An electron around a charged core in a ring with a magnetic field and a Robin wall: local-energy bounds

In effective atomic units, H = ½(−i∇ + A)² − 1/r acts in the 2D continuum region 1 < r < 2, with ψ = 0 at r = 1 and ∂ψ/∂r = ½ψ at r = 2. The vector potential A_φ = r describes a uniform field B = 2. States go as e^(imφ). Bound E, the lowest level with m = −1, from both sides. Levels are counted within that sector.

Bounds, including intermediate ones, are rounded outwards (lower ones down, upper ones up). Gaps and shortfalls come from the printed numbers.

Here ½(m/r + A_φ)² = 0.5/r² − 1 + ½r². Since −1/r − 1 + ½r² ≥ −1.5, and the lowest level without it is at least 0.4866, E ≥ −1.014.

Put r = 1 + x and write the radial function as f(x). On 0 < x < 1,
  Hf = [−(1 + 2x + x²)f″ − (1 + x)f′ − (2 + 2x − 4x² − 4x³ − x⁴)f]/(2 + 4x + 2x²).
The boundary conditions are f(0) = 0 and f′(1) = ½f(1). If f > 0 inside, E lies between the extremes of the local energy e = Hf/f (Barta). For e to stay finite, f needs f″(0) = −f′(0).

Degree 3 allows:
  f = x(10 − 5x + x²) = 10x − 5x² + x³,
  f′ = 10 − 10x + 3x²,
  f″ = −10 + 6x,
  (2 + 4x + 2x²)·Hf = −6x − 5x² + 39x³ + 18x⁴ − 6x⁵ − x⁶ + x⁷,
  e = (−6 − 5x + 39x² + 18x³ − 6x⁴ − x⁵ + x⁶)/(20 + 30x + 2x² − 6x³ + 2x⁴).
Expand both polynomials in x^j(1 − x)^(6 − j):
j | numerator | denominator | ratio
0 | −6 | 20 | −0.30
1 | −41 | 150 | −0.27
2 | −76 | 452 | −0.17
3 | 4 | 702 | 0.01
4 | 142 | 596 | 0.24
5 | 136 | 264 | 0.52
6 | 40 | 48 | 0.83
The denominators are positive, so f has no other zero and e is a weighted mean of the ratios. Rows 0 and 6, rounded outwards, prove −0.30 ≤ E ≤ 0.84.

Degree 5 does better:
  f = x(26 − 13x − 4x² + 6x³ − x⁴) = 26x − 13x² − 4x³ + 6x⁴ − x⁵,
  f′ = 26 − 26x − 12x² + 24x³ − 5x⁴,
  f″ = −26 − 24x + 72x² − 20x³,
  (2 + 4x + 2x²)·Hf = 24x + 14x² + 26x³ − 3x⁴ − 27x⁵ − 3x⁶ + 16x⁷ + 2x⁸ − x⁹,
  e = (24 + 14x + 26x² − 3x³ − 27x⁴ − 3x⁵ + 16x⁶ + 2x⁷ − x⁸)/(52 + 78x − 8x² − 30x³ + 14x⁴ + 8x⁵ − 2x⁶).
Expand both polynomials in x^j(1 − x)^(8 − j):
j | numerator | denominator | ratio
0 | 24 | 52 | 0.4615
1 | 206 | 494 | 0.4170
2 | 796 | 1994 | 0.3992
3 | 1791 | 4472 | 0.4005
4 | 2518 | 6114 | 0.4118
5 | 2213 | 5246 | 0.4218
6 | 1171 | 2780 | 0.4212
7 | 348 | 840 | 0.4143
8 | 48 | 112 | 0.4286
Rows 2 and 0, rounded outwards, prove 0.3991 ≤ E ≤ 0.4616.

The next level in the sector is Δ ≈ 9.60 higher. Polynomials fitted to flatten e about a numerical solution's energy, checked exactly, give:
degree | lower | upper | gap/Δ | seconds
5 | 0.403 | 0.437 | 0.0035 | 0.007
7 | 0.4179 | 0.4195 | 1.7e-4 | 0.01
9 | 0.418606 | 0.418671 | 6.8e-6 | 0.01
11 | 0.4186360 | 0.4186392 | 3.3e-7 | 0.02

At E ≈ 0.4186 the eigenfunction's series begins x − 0.5x² − 0.140x³ + 0.153x⁴ + 0.118x⁵, and f/26 begins x − 0.5x² − 0.154x³ + 0.231x⁴ − 0.0385x⁵. The printed f of degree 5 has ⟨r⟩ ≈ 1.723, against 1.723 for the eigenfunction (both uncertified). Its bounds are 0.0065 Δ apart, while its mean energy is only 2.1e-7 Δ above E (from unrounded values). The comparison bound falls short of the best upper bound by 0.15 Δ (potential's minimum).

Local-energy bounds on the lowest level at five values of m:
m | lower | upper
1 | 2.4186 | 2.4187
0 | 1.2414 | 1.2415
−1 | 0.4186 | 0.4187
−2 | −0.0529 | −0.0528
−3 | −0.1817 | −0.1816
So E lies above the lowest levels of m = −2 and −3, and below every level of m = 1 and 0.